A contact force in a linear-plus-cubic potential

(a) A particle on the line has H = −d²/dx² − 6δ(x) + V with V = |x|³ + |x| (ħ²/2m = 1). Enclose its lowest energy E₀.
(b) As in (a), with V = 2|x|³ + |x|.
(c) As in (a), with V = 9|x|³ + |x|.

Bounds are rounded outwards (lower ones down, upper ones up). Gaps and percentages come from the rounded numbers as printed.

(a) The ground state is even, so work on x > 0. The energy is ∫(ψ′² + Vψ²) − 3ψ(0)². Completing the square with any W gives ∫((ψ′ + Wψ)² + Uψ²), with U = V + W′ − W², plus a boundary term. The boundary term is (W(0) − 3)ψ(0)², so W(0) = 3 gives E₀ ≥ inf U.

For W = 3, U = x³ + x − 9, and
  U + 9 = x³ + x ≥ 0
so E₀ ≥ −9.

With W = 3 + ax, inf U is largest near a = 0.179. For W = 3 + 3x/16, U = x³ + x + 3/16 − (9x²/256 + 9x/8 + 9), and
  U + 53/6 = x³ − 9x²/256 − x/8 + 1/48 = x(x − 1/4)² + (27/64)(x − 2/9)² + 11x²/256 ≥ 0
so E₀ ≥ −53/6 > −8.8334.

Upper bound. In this form of the energy a trial state needs no condition at 0. Take ψ = (1 + x/2)φ with φ = e^(−7x/2), so that ψ′/φ = −7x/4 − 3. Averaging over the normalized φ², ⟨xⁿ⁺¹⟩/⟨xⁿ⟩ = (n + 1)/7, so ⟨x⟩ = 1/7, ⟨x²⟩ = 2/49, ⟨x³⟩ = 6/343, ⟨x⁴⟩ = 24/2401 and ⟨x⁵⟩ = 120/16807. Then
  norm = ⟨x²/4 + x + 1⟩ = 1/98 + 1/7 + 1 = 113/98
  kinetic = ⟨49x²/16 + 21x/2 + 9⟩ = 1/8 + 3/2 + 9 = 85/8
  potential = ⟨x⁵/4 + x⁴ + 5x³/4 + x² + x⟩ = 30/16807 + 24/2401 + 15/686 + 2/49 + 1/7 = 7305/33614
Also ψ(0)²/∫φ² = 7, so E₀ ≤ (85/8 + 7305/33614 − 21)/(113/98) < −8.8093.

So −8.8334 ≤ E₀ ≤ −8.8093, a gap of 13% of the height above the sum of min V and the bare contact level (0.190). Numerically (uncertified) E₀ ≈ −8.80990. On the same scale the lower bounds −9.0000 and −8.8334 miss it by 100% and 12%, and the upper by 0.32%.

(b) The boundary term is (W(0) − 3)ψ(0)², so W(0) = 3 gives E₀ ≥ inf U.

For W = 3, U = 2x³ + x − 9, and
  U + 9 = 2x³ + x ≥ 0
so E₀ ≥ −9.

With W = 3 + ax, inf U is largest near a = 0.192. For W = 3 + x/5, U = 2x³ + x + 1/5 − (x²/25 + 6x/5 + 9), and
  U + 2207/250 = 2x³ − x²/25 − x/5 + 7/250 = (x − 1/5)²(2x + 7/10) + 3x²/50 ≥ 0
so E₀ ≥ −2207/250 = −8.828.

Upper bound. Take ψ = (1 + 3x/4)φ with φ = e^(−15x/4), so that ψ′/φ = −45x/16 − 3. Averaging over the normalized φ², ⟨xⁿ⁺¹⟩/⟨xⁿ⟩ = 2(n + 1)/15, so ⟨x⟩ = 2/15, ⟨x²⟩ = 8/225, ⟨x³⟩ = 16/1125, ⟨x⁴⟩ = 128/16875 and ⟨x⁵⟩ = 256/50625. Then
  norm = ⟨9x²/16 + 3x/2 + 1⟩ = 1/50 + 1/5 + 1 = 61/50
  kinetic = ⟨2025x²/256 + 135x/8 + 9⟩ = 9/32 + 9/4 + 9 = 369/32
  potential = ⟨9x⁵/8 + 3x⁴ + 41x³/16 + 3x²/2 + x⟩ = 32/5625 + 128/5625 + 41/1125 + 4/75 + 2/15 = 283/1125
Also ψ(0)²/∫φ² = 15/2, so E₀ ≤ (369/32 + 283/1125 − 45/2)/(61/50) < −8.7845.

So −8.8280 ≤ E₀ ≤ −8.7845, a gap of 20% of the height above the sum of min V and the bare contact level (0.214). Numerically (uncertified) E₀ ≈ −8.78626. On the same scale the lower bounds −9.0000 and −8.8280 miss it by 100% and 20%, and the upper by 0.82%.

(c) The boundary term is (W(0) − 3)ψ(0)², so W(0) = 3 gives E₀ ≥ inf U.

For W = 3, U = 9x³ + x − 9, and
  U + 9 = 9x³ + x ≥ 0
so E₀ ≥ −9.

With W = 3 + ax, inf U is largest near a = 0.283. For W = 3 + x/4, U = 9x³ + x + 1/4 − (x²/16 + 3x/2 + 9), and
  U + 44/5 = 9x³ − x²/16 − x/2 + 1/20 = 9x(x − 1/6)² + (45/16)(x − 2/15)² + x²/8 ≥ 0
so E₀ ≥ −44/5 = −8.8.

Upper bound. Take ψ = (1 + x)φ with φ = e^(−4x), so that ψ′/φ = −4x − 3. Averaging over the normalized φ², ⟨xⁿ⁺¹⟩/⟨xⁿ⟩ = (n + 1)/8, so ⟨x⟩ = 1/8, ⟨x²⟩ = 1/32, ⟨x³⟩ = 3/256, ⟨x⁴⟩ = 3/512 and ⟨x⁵⟩ = 15/4096. Then
  norm = ⟨x² + 2x + 1⟩ = 1/32 + 1/4 + 1 = 41/32
  kinetic = ⟨16x² + 24x + 9⟩ = 1/2 + 3 + 9 = 25/2
  potential = ⟨9x⁵ + 18x⁴ + 10x³ + 2x² + x⟩ = 135/4096 + 27/256 + 15/128 + 1/16 + 1/8 = 1815/4096
Also ψ(0)²/∫φ² = 8, so E₀ ≤ (25/2 + 1815/4096 − 24)/(41/32) = −45289/5248 < −8.629.

So −8.800 ≤ E₀ ≤ −8.629, a gap of 48% of the height above the sum of min V and the bare contact level (0.359). Numerically (uncertified) E₀ ≈ −8.6409. On the same scale the lower bounds −9.000 and −8.800 miss it by 100% and 44%, and the upper by 3.3%.